Is there a gap in a qubit chain with the moves 0011 ↔ 0101 ↔ 1100, 0111 ↔ 1011 and 1101 ↔ 1110?

Each site of an infinite chain has the states |0⟩, |1⟩, and H = Σhᵢ, where hᵢ acts on 4 consecutive sites as P₁ + P₂ + P₃ + P₄, with orthogonal projectors on
P₁: |0011⟩ − |0101⟩ + |1100⟩
P₂: 2|0111⟩ − |1011⟩
P₃: |1101⟩ − |1110⟩
P₄: the span of |0110⟩, |1111⟩
Bound Δ, the infimum of the positive spectrum over all finite defects and domain walls between zero-energy states.

All bounds are rounded outwards (lower ones down, upper ones up). The percentage width comes from the printed bounds, as does the percentage after “at least”, which is rounded down.

The moves conserve the count N(1). Up to period 3, the repeating patterns on which no term acts are 0 and 001.

Upper bounds. H maps a finite defect in such patterns only to other shapes and positions of it, and any positive level among these is at least Δ (z is the Bloch phase per step, tried at ±1). A search of hundreds of defects for low levels gave this example:
- …000 11 000… and …000 101 000… form a closed class, which travels in steps of 2. On it 3H = [[5+z+z⁻¹,−1−z⁻¹], [−1−z,1]]. At z = 1 the lowest level is (4 − √13)/3 ≤ 0.131483.

On 5 sites, h₁+h₂ splits the strings on which it acts into connected classes. Those with the lowest nonzero levels are:
00011 00101 01100 (and 1 more with this spectrum): [[1,−1,1], [−1,1,−1], [1,−1,4]]/3, characteristic polynomial x(3x² − 6x + 2), eigenvalues 0, (3 − √3)/3, (3 + √3)/3
00111 01011 11001: [[17,−11,5], [−11,8,−5], [5,−5,5]]/15, characteristic polynomial x(5x² − 10x + 2), eigenvalues 0, (5 − √15)/5, (5 + √15)/5
01111 10111 11011 11101 11110: [[18,−4,0,0,0], [−4,10,−4,0,0], [0,−4,7,−5,0], [0,0,−5,10,−5], [0,0,0,−5,15]]/10, characteristic polynomial (x − 2)(10x² − 9x + 1)(10x² − 31x + 23), eigenvalues (9 − √41)/20, (9 + √41)/20, (31 − √41)/20, (31 + √41)/20, …

On 7 sites, h₁+h₂+h₃+h₄ has these lowest classes:
0000011 0000101 0001100 0010100 0110000 (and 1 more with this spectrum): [[1,−1,1,0,0], [−1,1,−1,0,0], [1,−1,5,−1,1], [0,0,−1,1,−1], [0,0,1,−1,4]]/3, characteristic polynomial x(9x⁴ − 36x³ + 44x² − 18x + 2), eigenvalues 0, 0.177, 0.482, 1.24, 2.11
0000111 0001011 0011001 0101001 1100001: [[17,−11,5,0,0], [−11,8,−5,0,0], [5,−5,25,−5,5], [0,0,−5,5,−5], [0,0,5,−5,5]]/15, characteristic polynomial x(45x⁴ − 180x³ + 208x² − 66x + 2), eigenvalues 0, 0.0338, 0.455, 1.32, 2.19
the 21 strings connected to 0001101: eigenvalues 0, 0.0778, 0.0819, 0.187, 0.217, …
the 35 strings connected to 0001111: eigenvalues 0, 0.0343, 0.0626, 0.164, 0.211, …
the 21 strings connected to 0011111: eigenvalues 0.194, 0.626, 0.742, 0.881, …
1000011 1000101 1001100 1010100 1101000 1110000: [[2,−2,2,0,0,0], [−2,2,−2,0,0,0], [2,−2,10,−2,0,2], [0,0,−2,2,0,−2], [0,0,0,0,3,−3], [0,0,2,−2,−3,5]]/6, characteristic polynomial x²(18x⁴ − 72x³ + 91x² − 42x + 6), eigenvalues 0 (×2), 0.266, 0.529, 1.15, 2.05

Lower bounds. Let εₘ be the least nonzero level of m consecutive terms with open ends. Terms more than 3 apart commute, so their products are ≥ 0, and ‖h‖ ≤ 1. Squaring the block and adding its translates, as Knabe did, then gives Δ ≥ (mεₘ − 3²)/(m − 3), which no length below makes positive. More flexibly, a semidefinite program makes Σᵢⱼhᵢhⱼ/(m − |i − j|) − γΣhᵢ/m + Y⊗1 − 1⊗Y ≥ 0 on the block, where Y acts on the excited states of m − 1 terms, within each class of strings that they connect. Over all translates Y cancels and only distant products are missing, so H² ≥ γH and Δ ≥ γ.
m | largest matrix | εₘ ≥ | in the class of | unknowns in Y | γ | seconds
4 | 35 | 0.0337 | 0000111 | 221 | fails (≈ −0.22) | 0.08
5 | 64 | 0.0336 | 00000111 | 1105 | 0.0184 | 0.6
6 | 126 | 0.0259 | 000011111 | 4691 | 0.131482 | 21
7 | 252 | 0.0321 | 0000011111 | – | not run | 0.2

What mattered at m = 5. Each version of that inequality is limited by a worst block state (uncertified), whose products at distance 0, 1, … add up to about the best γ, in units of its energy. With Y = 0 it has 6, 28, 17, 16, 33% of its energy on successive terms, whereas Y forces equal shares.
version | % of its energy in the leading parts of h | products by distance | γ
Y = 0 | P₁: 66, P₂: 17, P₄: 11, P₃: 6 | 1.000, −0.414, −0.461, −0.758, 0.011 | none
no products beyond distance 3 | P₁: 73, P₄: 13, P₂: 9, P₃: 5 | 1.000, −0.337, −0.828, −0.029 | none
full | P₁: 69, P₄: 18, P₂: 8, P₃: 5 | 1.0000, −0.4346, −0.6259, −0.0185, 0.0973 | 0.0184

So 0.131482 ≤ Δ ≤ 0.131483, a width of under 0.001% of the upper bound. The level ε₇ ≤ 0.0322, with <1, 3, 1, 4, 25, 41, 26% of its energy on successive terms, lies at least 75% below Δ: the ends put it inside the bulk gap.